Band bottom of a rectangular array of quantum dots with plane group p2mg

A particle in the infinite continuum has H = −∇²/(4π²) + V. The cell is spanned by perpendicular vectors of lengths 1 and 1.5. With centres in fractional coordinates, V = −12 in discs of radius 0.08 centred at (0, 0) and (1/2, 0); V = −12 in discs of radius 0.17 centred at (1/4, 1/4) and (3/4, 3/4); and V = 0 elsewhere. Bound its least energy E₀.

Bounds are rounded outwards (lower ones down, upper ones up), and each term in a sum's upper bound is rounded up. Percentage widths come from the printed numbers.

The discs fill f = 2×π×0.08²/1.5 ≈ 0.026808 and 2×π×0.17²/1.5 ≈ 0.12106 of the cell. So ⟨V⟩ ≈ −1.7744, its variance is σ² ≈ 18.144, and −12 ≤ E₀ ≤ −1.77. Wave vectors are listed in the reciprocal basis, so exp(2πi G·r) is periodic for integers G = (h, j), and |G|² = h² + (4/9)j². The ground state is periodic, and every wave but the constant has kinetic energy t = |G|² ≥ 4/9. Temple's bound fails, since 4/9 − 12 doesn't exceed ⟨V⟩. Capping all those t at 4/9 lowers H to 4/9 + V minus 4/9 times the projector on the constant. So E is a lower bound if 4/9 + V − E is positive, with harmonic mean at least 4/9. At E = −11.63 that mean is 1/(0.026808/(4/9 − 0.37) + 0.12106/(4/9 − 0.37) + 0.852132/(4/9 + 11.63)) ≈ 0.486.

The Fourier coefficients are V(G) = Σ V f F S, where F = 2J₁(x)/x at x = 2π|G| × radius, and S is the mean of exp(−2πi G·r) over the centres. Let w sum |V(G)|² over a set of equivalent G, so that by Parseval the w total σ². Among the first shells, it vanishes for (1, 0) and (1, 2). Off the constant, H ≥ t − 12, so by the Schur complement any E below −104/9 with Σ w/(t − 12 − E) ≤ ⟨V⟩ − E is a lower bound. Try E = −11.68, with F and w calculated from unrounded values:

G | count | t | x | F | S | w | w/(t − 0.32) ≤
(0, 1) | 2 | 4/9 | 0.34, 0.71 | 0.986, 0.938 | 1, 0 | 0.20124 | 1.618
(1, 1) | 4 | 13/9 | 0.60, 1.28 | 0.955, 0.808 | 0, −1 | 5.5063 | 4.897
(0, 2) | 2 | 16/9 | 0.67, 1.42 | 0.945, 0.767 | 1, −1 | 1.3130 | 0.901
(2, 0) | 2 | 4 | 1.01, 2.14 | 0.879, 0.528 | 1, −1 | 0.4698 | 0.128
(0, 3) | 2 | 4 | 1.01, 2.14 | 0.879, 0.528 | 1, 0 | 0.1599 | 0.044
(2, 1) | 4 | 40/9 | 1.06, 2.25 | 0.866, 0.487 | 1, 0 | 0.3105 | 0.076

The remaining 10.183, or 56% of σ², has t ≥ 5 and adds at most 2.176. The total, 9.840, is under ⟨V⟩ − E ≥ 9.905, so E₀ ≥ −11.68, which is worse than −11.63.

Now keep all waves below t = Λ, and write [g] for a function's matrix in them. Schur's bound subtracts ([V²] − [V]²)/(Λ − 12 − E) from [V]. Capping the kinetic energy at Λ replaces [V] by [1/(Λ + V − E)]⁻¹ − Λ + E, since a positive g is at least [1/g]⁻¹. Either way, E is a lower bound if t plus that matrix has no eigenvalue below E.

waves | Λ | Ritz (upper) | Schur | capped | width/(⟨V⟩ − E₀) | time
1 | 4/9 | −1.77 | −13.16 | −11.63 | 138% | 4 ms
9 | 16/9 | −4.49 | −13.97 | −10.68 | 87% | 6 ms
27 | 52/9 | −7.91 | −11.80 | −9.49 | 22% | 8 ms
65 | 136/9 | −8.85 | −9.26 | −9.09 | 3.4% | 14 ms
199 | 388/9 | −8.910 | −8.973 | −8.963 | 0.74% | 63 ms
599 | 128 | −8.921 | −8.934 | −8.934 | 0.18% | 0.7 s

So −8.934 ≤ E₀ ≤ −8.921. The table's percentages take ⟨V⟩ − E₀ as 7.1466. From 65 waves on, the width falls about as Λ^−1.4. The Ritz state has kinetic energy 2.3, and 0.0021% and 94% of its weight in the two sets of discs, which fill 2.7% and 12%.

Second-order perturbation theory has Σw/t ≈ 0.4528 + 3.8121 + 0.7386 + 0.1175 + 0.0400 + 0.0699, plus at most 2.037. Its energy, in [−9.05, −7.00], isn't placed on either side of E₀ by these bounds.

At other strengths:

V scaled by | ⟨V⟩ | capped, one wave | E₀ from 199 waves
−1 | 1.77 | 0.06 | [0.338, 0.345]
0.25 | −0.44 | −2.64 | [−1.146, −1.139]
1 | −1.77 | −11.63 | [−8.963, −8.910]
4 | −7.10 | −47.63 | [−44.24, −43.99]